Weighted clusters for the spin-1/2 ring-exchange model on a 2/9-depleted simple cubic lattice, J = (0.8, 0.6, 1), K = 0.2

Spins 1/2 sit on an infinite simple cubic lattice with 2/9 of its sites removed. Its 3D cell has seven sites (A, B1 to B6), and B2(1,0,0) is B2 shifted by (1,0,0) cells. Each cell's 15 bonds form three symmetry classes:
class 1, J₁ = 0.8: A–B1, A–B2(1,0,0), A–B3, A–B4(1,0,0), A–B5(1,0,0), A–B6 (making six-arm stars)
class 2, J₂ = 0.6: B1–B2, B1–B5, B2–B3, B3–B4, B4–B6, B5–B6 (making hexagons)
class 3, J₃ = 1: B1–B4(0,1,1), B2–B6(0,0,1), B3–B5(0,−1,0) (making dimers)
H = Σ J Sᵢ·Sⱼ + K Σ R counts each bond once, with K = 0.2 and ħ = 1. Each cell has a term R on the rings A–B1–B2–B3, A–B1–B5–B6, A–B2(1,0,0)–B1(1,0,0)–B5(1,0,0), A–B2(1,0,0)–B3(1,0,0)–B4(1,0,0), A–B3–B4–B6 and A–B4(1,0,0)–B6(1,0,0)–B5(1,0,0). It is the cyclic permutation of the four spins plus its inverse. Bound the ground-state energy per site, e.

Bounds are rounded outwards (lower ones down, upper ones up). Unless stated otherwise, gaps and percentages come from the printed numbers.

Let c₁, c₂, c₃ be the means of ⟨S·S⟩ over each class and r that of ⟨R⟩ over the rings. Then e = (24/35)c₁ + (18/35)c₂ + (3/7)c₃ + (6/35)r. One bond has S·S = −3/4, 1/4 at total spin 0, 1, with levels −0.6, 0.2 in class 1; −0.45, 0.15 in class 2; −0.75, 0.25 in class 3. R lies between −2 and 2. Term by term, e ≥ −(6/7) × 0.6 − (6/7) × 0.45 − (3/7) × 0.75 − (6/7) × 0.4 > −1.5643.

Any state bounds e from above. These repeat a unit along the given cell vectors, perhaps with commuting or disjoint gates on top, so that interval arithmetic can evaluate them on the infinite lattice.
optimized unit | repeated by | e ≤
14 unentangled spins | (2,0,0) (0,1,0) (0,0,1) | −0.4071
two 14-site clusters | (2,0,0) (0,1,2) (0,1,0) | −0.4962
two 14-site clusters joined by six 4-site gates | (2,0,0) (0,1,2) (0,1,0) | −0.5189

For Anderson's cluster bound, spread one cell's total couplings, 4.8 for c₁, 3.6 for c₂, 3 for c₃ and 1.2 for r, over the matching terms in a cluster, to make an operator W. Averaged over its symmetry copies, ⟨W⟩ = 7e in the ground state, so e ≥ λ/7 for its lowest eigenvalue λ. The weights can be tuned, and other terms added with weights that cancel over equivalent places, since neither changes that average. These are six of 49 clusters tried with tuned weights, each the best trade-off of bound and simplicity in its size range, except V, picked as a weaker contrast:
I, B1 with its four neighbours and two further sites: B1, A, B4(0,1,1), B2, B5, B3, B6
II, a square with five of its ten neighbours: A, B1, B2, B3, B6, B4, B5, B5(0,−1,0), B4(0,1,1)
III, a class-2 hexagon with five of its eight neighbours: B1, B2, B3, B4, B6, B5, A(−1,0,0), A, B2(0,0,−1), B5(0,−1,0), B4(0,1,1)
IV, B1 with its four neighbours and eight further sites: B1, A, B4(0,1,1), B2, B5, A(−1,0,0), B3, B6, B4, B2(1,0,0), B5(1,0,0), B3(0,1,0), B6(0,0,1)
V, a class-2 hexagon with seven of its eight neighbours: B1, B2, B3, B4, B6, B5, A(−1,0,0), B2(0,0,−1), B5(0,−1,0), B4(0,1,1), B3(0,1,0), B6(0,0,1), B1(0,−1,−1)
VI, a hexagon with six of its twelve neighbours and four further sites: A, B1, B2, A(−1,0,0), B4, B6, B3, B5, B1(−1,0,0), B2(1,0,0), B4(1,0,0), B6(−1,0,0), B3(1,0,0), B5(−1,0,0), B3(0,1,0), B5(0,−1,0)

The table has certified lower bounds on e, with the number of free weights in brackets. The gap is from a row's best bound to the best trial state's energy, relative to 0.5618, that state's depth below the infinite-temperature energy 3/70.
cluster | sites | bonds by class | equal weights | tuned weights | added pair terms | added four-site terms | gap | seconds
I | 7 | 3+4+1 | −0.7903 | −0.7068 (2) | −0.6981 (4) | −0.6875 (10) | 30% | 0.2
II | 9 | 3+6+2 | −0.6788 | −0.6593 (4) | −0.6437 (11) | −0.6372 (96) | 21% | 2
III | 11 | 6+6+3 | −0.6393 | −0.6256 (2) | −0.6222 (4) | −0.6208 (20) | 18% | 0.7
IV | 13 | 8+6+3 | −0.6523 | −0.6196 (10) | −0.6065 (27) | not run | 16% | 4
V | 13 | 3+6+6 | −0.6744 | −0.6406 (1) | −0.6347 (6) | −0.6196 (126) | 18% | 46
VI | 16 | 10+10+2 | −0.7313 | −0.6359 (6) | −0.6114 (15) | not run | 16% | 34
On IV, tuned weights close 25% of the gap from −0.6523 and added pair terms 9.8%. The 13 sites of IV beat the 16 of VI by 0.0049.

Number the sites of IV from 1 to 13. Each row's terms share its weight evenly.
for | terms | equal weight | mean in a ground state of that W | tuned weight
c₁ | 1–2 | 0.6 | −0.155 | 1.28
c₁ | 2–7, 2–8 | 1.2 | −0.259 | 1.01
c₁ | 2–10, 2–11 | 1.2 | −0.384 | 0.87
c₁ | 4–6, 5–6 | 1.2 | −0.200 | 1.57
c₁ | 6–9 | 0.6 | −0.380 | 0.07
c₂ | 1–4, 1–5 | 1.2 | −0.135 | 2.44
c₂ | 4–7, 5–8 | 1.2 | −0.190 | 1.1
c₂ | 7–9, 8–9 | 1.2 | −0.299 | 0.06
c₃ | 1–3 | 1 | −0.647 | 1.07
c₃ | 4–13, 5–12 | 2 | −0.601 | 1.93
r | 2–1–4–7, 2–1–5–8 | 0.4 | −0.449 | 0.54
r | 6–4–1–5 | 0.2 | −0.416 | 0.3
r | 2–7–9–8 | 0.2 | −0.570 | 0.1
r | 6–4–7–9, 6–9–8–5 | 0.4 | −0.651 | 0.26
Equal weights let c₁ be −0.384 on 2–10 but −0.155 on the equivalent 1–2. Tuning gives these two terms the weights 0.44 and 1.3, and both means become −0.294 in a mixture of the tuned W's lowest states. For total Sᶻ = 1/2, 3/2, 5/2, 7/2, 9/2, W's lowest levels are −4.3372, −4.3372, −4.3317, −3.6641, −2.6400, and no other sector goes below the least of them. With these rounded weights, interval Cholesky factorization proves W ≥ −4.3373, so e ≥ −0.6197. The table's −0.6196 comes from a separate certificate, with the weights tuned to seven decimals.

That optimum still tells apart operators that the lattice makes equivalent. Added terms equalize the sets (a), (b) and (c) in turn, each the best of up to four tried, using nine of the 17 further free weights.
set | added terms | mean just before its turn | weight
(a) | S·S on 1–7, 1–8 | 0.157 | 0.026
(a) | S·S on 4–5 | 0.123 | 0.135
(a) | S·S on 4–9, 5–9 | 0.156 | −0.556
(a) | S·S on 7–8 | 0.194 | 0.204
(a) | S·S on 10–11 | 0.250 | 0.191
(b) | S·S on 1–6 | 0.158 | −0.014
(b) | S·S on 2–4, 2–5 | 0.134 | −0.776
(b) | S·S on 2–9 | 0.167 | 0.176
(b) | S·S on 6–7, 6–8 | 0.173 | 0.614
(c) | S·S on 3–7, 3–8 | −0.199 | −0.146
(c) | S·S on 4–12, 5–13 | −0.158 | 0.486
(c) | S·S on 9–12, 9–13 | −0.226 | −0.34
The 14 earlier weights are now 1.079, 1.119, 1.017, 1.471, 0.114, 2.06, 1.309, 0.231, 0.814, 2.186, 0.519, 0.311, 0.095, 0.275. With this rounding, W ≥ −4.2624, so e ≥ −0.6090, a gain of 0.0107. With unrounded weights, the three steps bring 56%, 25% and 19% of the gain. The table's −0.6065 comes from a separate certificate, with all 27 free weights tuned to seven decimals.

The best lower bound is the table's entry for IV with added pair terms, whose certificate isn't printed. So −0.6065 ≤ e ≤ −0.5189, which is 0.1118 to 0.1994 below the unentangled state's −0.4071. Diagonalizing 14 sites with periods (2,0,0) (0,1,0) (0,0,1) gives an uncertified −0.6228, which the lower bound rules out for the infinite lattice.
uncertified mean | optimum of cluster IV | best trial state | difference × coefficient in e
c₁ | −0.2751 | −0.2674 | 0.0053
c₂ | −0.2017 | −0.2288 | −0.0139
c₃ | −0.4928 | −0.4711 | 0.0093
r | −0.6002 | −0.0933 | 0.0869
The last column adds up to 0.0876, which is cluster IV's gap.

Retuning cluster IV, without added terms, at other values of K gives these bounds, beside its uncertified means:
K | e ≥ | c₁ | c₂ | c₃ | r
−0.4 | −0.8150 | −0.26 | −0.28 | −0.29 | 1.07
−0.2 | −0.6682 | −0.32 | −0.35 | −0.36 | 0.69
0 | −0.5862 | −0.33 | −0.30 | −0.48 | 0.19
0.4 | −0.7869 | −0.18 | −0.18 | −0.24 | −1.38
0.6 | −1.0449 | −0.14 | −0.18 | −0.13 | −1.56
1 | −1.5890 | −0.12 | −0.19 | −0.08 | −1.61
Used as a trial state at another K, the original ground state has energy e + ((6/7)r)(K − 0.2), which can't be below that row's bound. Since e ≤ −0.5189, K = 0.6 gives r ≥ (−1.0449 + 0.5189)/(12/35) ≥ −1.535 and K = 0 gives r ≤ (−0.5862 + 0.5189)/(−6/35) ≤ 0.393.